A Peierls distortion of the Hubbard model on the honeycomb lattice at n = 1/4

Spin-½ electrons move on an infinite two-dimensional lattice with sites A, B, C and D in each cell. Each cell's bonds, with the far end's cell offset in brackets, are of two types:
  α: A–B, C–D, B–A(1,0), D–C(1,0)
  β: D–A(1,0), B–C(0,1)
Each site has three bonds.

  H = −Σ_bonds t T_ij + Σ_sites U d_i,

with T_ij = Σ_σ (c†_iσ c_jσ + h.c.), n_i = n_i↑ + n_i↓ and d_i = n_i↑ n_i↓. Here t = 1 and U = 4. There are n = 1/4 electrons per site, or 1 per cell, and e is the ground-state energy per site. A static distortion multiplies t by 1 + u on A–B and B–A(1,0), and by 1 − u on C–D and D–C(1,0), at an elastic cost Ku² per site, with |u| ≤ 1. For which K does the minimum of Φ = e(u) + Ku² provably lie at u ≠ 0, and where?

Bounds on e, Φ and |u| are rounded outwards (lower ones down, upper ones up), and the limits on K down; a tiny safety margin can shift even round values. Gaps come from the printed numbers.

Lower bounds come from Anderson's argument. In a symmetry-averaged state equivalent terms have equal means, so one cell of H − μ Σ n_i has the same mean as any cluster operator h with the same total coefficient for each type of term. That mean is at least the lowest level of h over all particle numbers. All sites are equivalent. At u ≠ 0 only the symmetries that keep the distortion count, so some types split. The coefficients are optimized on the sites B00 C00 D00 A10, and then on A00 B00 C01 D01 A10 B10 C11 A20, there with T_ij and S_i·S_j allowed on further pairs (S_i the spin at i), in 6 s a point. Sites are named by position, so B10 is site B of cell (1,0). Upper bounds are from mean-field states or strips in matrix-product states of bond dimension up to 64. The gap between the two is given relative to the energy 0.579 that the undistorted trial state gains over uncorrelated sites, filled at random so as to minimize just the on-site terms. These have energy 0.

At u = 0, with sites numbered from 1 as listed, the coefficients on four sites, at μ = −2.42, round to
  h = −4(T_14 + T_23)/2 − 2 T_34 + 8(d_1 + d_2)/2 + 8(d_3 + d_4)/2 + 2.84(n_1 + n_2)/2 + 6.84(n_3 + n_4)/2.
With 0, 1, 2, … electrons the lowest levels are about 0.00, −0.580, −0.579, 0.93, 3.61, 9.46, 15.96, 25.11, 35.36. The proved minimum gives e ≥ [−0.5801 − 2.42]/4 ≥ −0.751.

At u = 0.5, the coefficients on four sites, at μ = −2.72, round to
  h = −3 T_14 − T_23 − 2 T_34 + 4 d_1 + 4 d_4 + 4 d_2 + 4 d_3 + 2.31 n_1 + 3.13 n_4 + 0.31 n_2 + 5.13 n_3.
The levels are about 0.00, −0.694, −0.690, 0.32, 3.82, 9.56, 16.57, 26.62, 37.76. The proved minimum gives e ≥ [−0.6943 − 2.72]/4 ≥ −0.854.

The table's other lower bounds, including all those on 8 sites, come from separate certificates that are not shown. Unless stated otherwise, what follows uses the better lower bound in each row.
u | lower bound, 4 sites | lower bound, 8 sites | upper bound | gap
0 | −0.751 | −0.713 | −0.579 | 23%
0.1 | −0.755 | −0.715 | – | –
0.2 | −0.770 | −0.719 | −0.597 | 21%
0.3 | −0.792 | −0.731 | −0.626 | 18%
0.4 | −0.821 | −0.748 | −0.657 | 16%
0.5 | −0.854 | −0.770 | −0.690 | 14%
0.6 | −0.891 | −0.797 | −0.728 | 12%
0.8 | −0.972 | −0.861 | −0.806 | 9.5%
1 | −1.060 | −0.938 | – | –

The lattice distorts if some trial state has Φ below the lower bound at u = 0:
  u = 0.2: −0.597 is too high
  u = 0.3: −0.626 is too high
  u = 0.4: −0.657 is too high
  u = 0.5: −0.690 is too high
  u = 0.6: (−0.713 + 0.728)/0.6² proves it for K < 0.041
  u = 0.8: (−0.713 + 0.806)/0.8² proves it for K < 0.145
So u ≠ 0 for every K < 0.145. The bound from four sites would reach K < 0.085. If the trial energy at u = 0 were exact, the limit would be 0.522.

A symmetry reverses u, and e is concave in u since H is linear in it. So between grid points e lies above the chords of the lower bounds. At K = 0.12 the best trial state has Φ ≤ −0.806 + 0.12 × 0.8² ≤ −0.729.
range of u | slope of the chord | Φ is at least | verdict
0 to 0.1 | −0.02 | −0.714 | excluded
0.1 to 0.2 | −0.04 | −0.715 | excluded
0.2 to 0.3 | −0.12 | −0.721 | excluded
0.3 to 0.4 | −0.17 | −0.7288 | excluded
0.4 to 0.5 | −0.22 | −0.740 | possible
0.5 to 0.6 | −0.27 | −0.754 | possible
0.6 to 0.8 | −0.32 | −0.785 | possible
0.8 to 1 | −0.385 | −0.818 | possible
Solving for the crossings, and rounding outwards, leaves 0.4 ≤ |u| ≤ 1.

At K = 0.08, u = 0.8 gives Φ ≤ −0.754, which leaves 0.52 ≤ |u| ≤ 1. At K = 0.2, u = 0.8 gives Φ ≤ −0.678, which leaves every u. At K = 0.7, u = 0 gives Φ ≤ −0.579, which leaves |u| ≤ 0.54.